A rational local energy for a cosh-type well on the line

(a) A particle on the line has H = −d²/dx² + V with V = (1/2) cosh⁴x + (1/4) cosh²x (ħ²/2m = 1). E₀ is its lowest energy. Bound E₀ by Barta's inequality, with a polynomial factor in the positive function, and by a trial state.
(b) As in (a), with V = (1/2) cosh⁴x + (1/2) cosh²x.
(c) As in (a), with V = (1/2) cosh⁴x + 4 cosh²x.

Bounds are rounded outwards (lower ones down, upper ones up). Gaps and percentages come from the rounded numbers as printed.

(a) The ground state has no node, so work among even states. Put y = sech²x ∈ (0, 1], so that y′ = −2y tanh x, tanh²x = 1 − y and V = 1/(2y²) + 1/(4y).

If ψ > 0 and U = Hψ/ψ, the energy of any gψ is ∫ψ²(g′² + Ug²), so E₀ ≥ inf U.

Take ψ = φ = sech x. Then
  ψ′/φ = −tanh x
  ψ″/φ = 1 − 2y
  U = 1/(2y²) + 1/(4y) − 1 + 2y
  y²(U − 5/3) = 1/2 + y/4 − 8y²/3 + 2y³ = (y − 5/6)²(2/3 + 2y) + (1/27 − y/36) ≥ 0
so E₀ ≥ 5/3 > 1.66.

Take ψ = (1 − y/4)φ with φ = sech²x. Then
  ψ′/φ = (y − 2) tanh x
  ψ″/φ = 4 − 10y + 5y²
  U = (1/(2y²) + 1/(8y) − 65/16 + 10y − 5y²)/(1 − y/4)
  y²(4 − y)(U − 2) = 2 + y/2 − 97y²/4 + 42y³ − 20y⁴ = (y − 5/8)²[(1 − y)(3 + 20y) + 1183/688] + (4/43)(y − 83/64)² ≥ 0
so E₀ ≥ 2.

Upper bound. The mean energy of any trial state is at least E₀. The state ψ = (sech x)^a has ⟨yⁿ⁺¹⟩/⟨yⁿ⟩ = 2(a + n)/(2a + 2n + 1), and kinetic energy a²/(2a + 1). So ⟨H⟩ = a²/(2a + 1) + (2a − 1)(2a − 3)/(8(a − 1)(a − 2)) + (2a − 1)/(8(a − 1)), which has a minimum near a = 2.94, and a = 3 gives E₀ ≤ 9/7 + 15/16 + 5/16 = 71/28 < 2.54.

A more flexible state does better. Take ψ = (1 − 2y/3)φ with φ = sech⁴x, so that ψ′/φ = (4y − 4) tanh x. Averaging over the normalized φ², ⟨yⁿ⁺¹⟩/⟨yⁿ⟩ = 2(n + 4)/(2n + 9), so ⟨1/y²⟩ = 35/24, ⟨1/y⟩ = 7/6, ⟨y⟩ = 8/9, ⟨y²⟩ = 80/99 and ⟨y³⟩ = 320/429. Then
  norm = ⟨1 − 4y/3 + 4y²/9⟩ = 1 − 32/27 + 320/891 = 155/891
  kinetic = ⟨16 − 48y + 48y² − 16y³⟩ = 16 − 128/3 + 1280/33 − 5120/429 = 80/429
  potential = ⟨1/(2y²) − 5/(12y) − 1/9 + y/9⟩ = 35/48 − 35/72 − 1/9 + 8/81 = 299/1296
and E₀ ≤ (80/429 + 299/1296)/(155/891) = 77317/32240 < 2.40.

So 2.00 ≤ E₀ ≤ 2.40, a gap of 25% of the zero-point energy (1.59). Numerically (uncertified) E₀ ≈ 2.340. On the same scale the lower bounds 1.66 and 2.00 miss it by 43% and 21%, and the upper bounds 2.54 and 2.40 by 13% and 3.8%.

(b) Put y = sech²x ∈ (0, 1], so that y′ = −2y tanh x, tanh²x = 1 − y and V = 1/(2y²) + 1/(2y).

Take ψ = φ = (sech x)^(3/2). Then
  ψ′/φ = −(3/2) tanh x
  ψ″/φ = 9/4 − 15y/4
  U = 1/(2y²) + 1/(2y) − 9/4 + 15y/4
  y²(U − 2) = 1/2 + y/2 − 17y²/4 + 15y³/4 = (y − 2/3)²(3/4 + 15y/4) + (1/6)(1 − y) ≥ 0
so E₀ ≥ 2.

Take ψ = (1 − 3y/10)φ with φ = (sech x)^(9/4). Then
  ψ′/φ = (51y/40 − 9/4) tanh x
  ψ″/φ = 81/16 − 2037y/160 + 1071y²/160
  U = (1/(2y²) + 7/(20y) − 417/80 + 2037y/160 − 1071y²/160)/(1 − 3y/10)
  y²(10 − 3y)(U − 67/28) = 5 + 7y/2 − 4259y²/56 + 15063y³/112 − 1071y⁴/16 = (1 − y)[(y − 3/5)²(447/35 + 1071y/16) + (352/875 − 761y/2800)] ≥ 0
so E₀ ≥ 67/28 > 2.39.

Upper bound. The state ψ = (sech x)^a has ⟨yⁿ⁺¹⟩/⟨yⁿ⟩ = 2(a + n)/(2a + 2n + 1), and kinetic energy a²/(2a + 1). So ⟨H⟩ = a²/(2a + 1) + (2a − 1)(2a − 3)/(8(a − 1)(a − 2)) + (2a − 1)/(4(a − 1)), which has a minimum near a = 2.98, and a = 3 gives E₀ ≤ 9/7 + 15/16 + 5/8 = 319/112 < 2.85.

A more flexible state does better. Take ψ = (1 − 2y/3)φ with φ = sech⁴x, so that ψ′/φ = (4y − 4) tanh x. Averaging over the normalized φ², ⟨yⁿ⁺¹⟩/⟨yⁿ⟩ = 2(n + 4)/(2n + 9), so ⟨1/y²⟩ = 35/24, ⟨1/y⟩ = 7/6, ⟨y⟩ = 8/9, ⟨y²⟩ = 80/99 and ⟨y³⟩ = 320/429. Then
  norm = ⟨1 − 4y/3 + 4y²/9⟩ = 1 − 32/27 + 320/891 = 155/891
  kinetic = ⟨16 − 48y + 48y² − 16y³⟩ = 16 − 128/3 + 1280/33 − 5120/429 = 80/429
  potential = ⟨1/(2y²) − 1/(6y) − 4/9 + 2y/9⟩ = 35/48 − 7/36 − 4/9 + 16/81 = 373/1296
and E₀ ≤ (80/429 + 373/1296)/(155/891) = 87899/32240 < 2.73.

So 2.39 ≤ E₀ ≤ 2.73, a gap of 20% of the zero-point energy (1.67). Numerically (uncertified) E₀ ≈ 2.670. On the same scale the lower bounds 2.00 and 2.39 miss it by 40% and 17%, and the upper bounds 2.85 and 2.73 by 11% and 3.6%.

(c) Put y = sech²x ∈ (0, 1], so that y′ = −2y tanh x, tanh²x = 1 − y and V = 1/(2y²) + 4/y.

Take ψ = φ = sech²x. Then
  ψ′/φ = −2 tanh x
  ψ″/φ = 4 − 6y
  U = 1/(2y²) + 4/y − 4 + 6y
  y²(U − 283/44) = 1/2 + 4y − 459y²/44 + 6y³ = (y − 11/12)²(25/44 + 6y) + 13/576 ≥ 0
so E₀ ≥ 283/44 > 6.431.

Take ψ = (1 − y/3)φ with φ = (sech x)^(10/3). Then
  ψ′/φ = (16y/9 − 10/3) tanh x
  ψ″/φ = 100/9 − 646y/27 + 304y²/27
  U = (1/(2y²) + 23/(6y) − 112/9 + 646y/27 − 304y²/27)/(1 − y/3)
  y²(3 − y)(U − 41/6) = 3/2 + 23y/2 − 347y²/6 + 1415y³/18 − 304y⁴/9 = (1 − y)[(y − 7/10)²(221/90 + 304y/9) + (2671/9000 − 17y/150)] ≥ 0
so E₀ ≥ 41/6 > 6.833.

Upper bound. The state ψ = (sech x)^a has ⟨yⁿ⁺¹⟩/⟨yⁿ⟩ = 2(a + n)/(2a + 2n + 1), and kinetic energy a²/(2a + 1). So ⟨H⟩ = a²/(2a + 1) + (2a − 1)(2a − 3)/(8(a − 1)(a − 2)) + 2(2a − 1)/(a − 1), which has a minimum near a = 3.53, and a = 7/2 gives E₀ ≤ 49/32 + 4/5 + 24/5 = 1141/160 < 7.132.

A more flexible state does better. Take ψ = (1 − y/2)φ with φ = (sech x)^(9/2), so that ψ′/φ = (13y/4 − 9/2) tanh x. Averaging over the normalized φ², ⟨yⁿ⁺¹⟩/⟨yⁿ⟩ = (2n + 9)/(2(n + 5)), so ⟨1/y²⟩ = 48/35, ⟨1/y⟩ = 8/7, ⟨y⟩ = 9/10, ⟨y²⟩ = 33/40 and ⟨y³⟩ = 429/560. Then
  norm = ⟨1 − y + y²/4⟩ = 1 − 9/10 + 33/160 = 49/160
  kinetic = ⟨81/4 − 99y/2 + 637y²/16 − 169y³/16⟩ = 81/4 − 891/20 + 21021/640 − 72501/8960 = 813/1792
  potential = ⟨1/(2y²) + 7/(2y) − 31/8 + y⟩ = 24/35 + 4 − 31/8 + 9/10 = 479/280
and E₀ ≤ (813/1792 + 479/280)/(49/160) = 19393/2744 < 7.068.

So 6.833 ≤ E₀ ≤ 7.068, a gap of 9.2% of the zero-point energy (2.55). Numerically (uncertified) E₀ ≈ 7.0480. On the same scale the lower bounds 6.431 and 6.833 miss it by 24% and 8.4%, and the upper bounds 7.132 and 7.068 by 3.3% and 0.78%.